The first gap of a non-separable three-dimensional optical lattice, without searching the zone

An atom in the infinite continuum has H = −(∂x² + ∂y² + ∂z²) + V, of period 2π in each coordinate, with

V = −1.5 C₁ − 1.5 C₂ − C₃ + 0.3 C₄ − 0.2 C₅ − 0.3 C₆ + 0.5 C₇
C₁ = cos x
C₂ = cos y
C₃ = cos z
C₄ = cos 2x
C₅ = cos y cos z
C₆ = cos x cos 2y
C₇ = cos x cos y cos z

All quantities are dimensionless, and Eₙ(k) is the nth Bloch level. Bound Δ = min E₂(k) − max E₁(k).

Bounds are rounded outwards (lower ones down, upper ones up). Percentages and bounds on Δ come from the printed numbers.

First compare with separable potentials. For factors in [−1, 1], a product falls short of 1 by at most the sum of their shortfalls, and is at most the mean of their squares. Both bounds are exact at the origin:

−1 + cos y + cos z ≤ C₅ ≤ 1/2 + (1/4) cos 2y + (1/4) cos 2z
−1 + cos x + cos 2y ≤ C₆ ≤ 1/2 + (1/4) cos 2x + (1/4) cos 4y
−2 + cos x + cos y + cos z ≤ C₇ ≤ 1/2 + (1/6) cos 2x + (1/6) cos 2y + (1/6) cos 2z
V ≥ V₋ = −1.25 − cos x + 0.225 cos 2x − cos y − 0.05 cos 2y − 0.075 cos 4y − 0.5 cos z − 0.05 cos 2z
V ≤ V₊ = 0.75 − 1.8 cos x + (23/60) cos 2x − 1.7 cos y − (13/60) cos 2y − 1.2 cos z + (1/12) cos 2z

Their bands are sums of one-dimensional bands, whose edges are periodic or antiperiodic levels. Leaving out the constants:

axis | V₋: band 1 starts above | V₋: band 2 starts above | V₊: band 1 ends below
x | −0.345 | 0.530 | −0.813
y | −0.389 | 0.607 | −0.910
z | −0.118 | 0.470 | −0.465

So E₁ ≤ 0.75 − 0.813 − 0.91 − 0.465 = −1.438 and, exciting along z, E₂ ≥ −1.25 − 0.345 − 0.389 + 0.47 = −1.514. These bounds overlap, so they don't decide whether there is a gap.

Next put walls at x, y, z = ±π. Every Bloch state is allowed by free (Neumann) walls, and every state within hard (Dirichlet) walls obeys any Bloch condition. So at all k, E₂ is at least the second free level N₂, and E₁ at most the first hard level D₁. The box's states separate by parity. Term by term V ≥ −(1.5×1 + 1.5×1 + 1×1 + 0.3×1 + 0.2×1 + 0.3×1 + 0.5×1) = −5.3, and subdividing the cell proves V ≥ v = −3.71.

The factor cosⁿ(x/2) vanishes on the walls, and has ⟨−∂x²⟩ = n²/(8n − 4) and ⟨cos hx⟩ = n!²/[(n − h)!(n + h)!]. The product with n = 2, 3 and 2 has kinetic energy 1/3 + 9/20 + 1/3, and ⟨C₁⟩ = 2/3, ⟨C₂⟩ = 3/4, ⟨C₃⟩ = 2/3, ⟨C₄⟩ = 1/6, ⟨C₅⟩ = 1/2, ⟨C₆⟩ = 1/5 and ⟨C₇⟩ = 1/3. So D₁ ≤ −1.618, which with the bound from V₋ gives Δ ≥ 0.104.

N₂ is the least of the second all-even free level and the other parities' lowest ones.

In large bases of sines and cosines, Ritz's method and a Schur complement, with V ≥ −3.71 on the omitted functions, give:

walls | first function | its energy | lowest level | second level
free | 1 | 0 | [−1.732, −1.731] | [−0.168, −0.167]
free | sin(z/2) | 0.75 | [−0.83203, −0.83202] | –
free | sin(y/2) | 1 | [−0.333, −0.332] | –
free | sin(x/2) | 1 | [−0.654, −0.653] | –
free | sin(y/2) sin(z/2) | 1.7 | [0.644, 0.645] | –
free | sin(x/2) sin(z/2) | 1.75 | [0.412, 0.413] | –
free | sin(x/2) sin(y/2) | 2 | [0.764, 0.765] | –
free | sin(x/2) sin(y/2) sin(z/2) | 2.6375 | [1.745, 1.746] | –
hard | cos(x/2) cos(y/2) cos(z/2) | −1.2375 | [−1.66238, −1.66237] | –

So N₂ ≥ −0.83203, from the sin(z/2) level, D₁ ≤ −1.66237, and Δ ≥ 0.83034. Conversely, E₂ ≤ −0.83202 at k = (0, 0, 1/2) and E₁ ≥ −1.66238 at (1/2, 1/2, 1/2), so Δ ≤ 0.83036. Reflected in the walls, a box's states are Bloch states, and here the walls lose nothing within the precision. Smaller bases, with at least one function for each level, fall short of that upper bound on Δ as follows.

kinetic energy up to | free functions | N₂ ≥ | D₁ ≤ | Δ ≥ | relative shortfall | time
1 | 11 | −3.05 | −1.23 | −1.82 | 319% | 34 ms
2.5 | 35 | −1.50 | −1.23 | −0.27 | 133% | 0.1 s
5 | 78 | −0.910 | −1.648 | 0.738 | 11% | 37 ms
10 | 184 | −0.8329 | −1.6619 | 0.8290 | 0.16% | 40 ms
20 | 471 | −0.83203 | −1.66237 | 0.83034 | 0.0024% | 77 ms

Moving one pair of walls to 0 and 2π gives N₂ ≥ −1.713 and D₁ ≤ −0.619 for x; N₂ ≥ −1.721 and D₁ ≤ −0.282 for y; N₂ ≥ −1.695 and D₁ ≤ −0.809 for z. Each of these fails to separate the bands.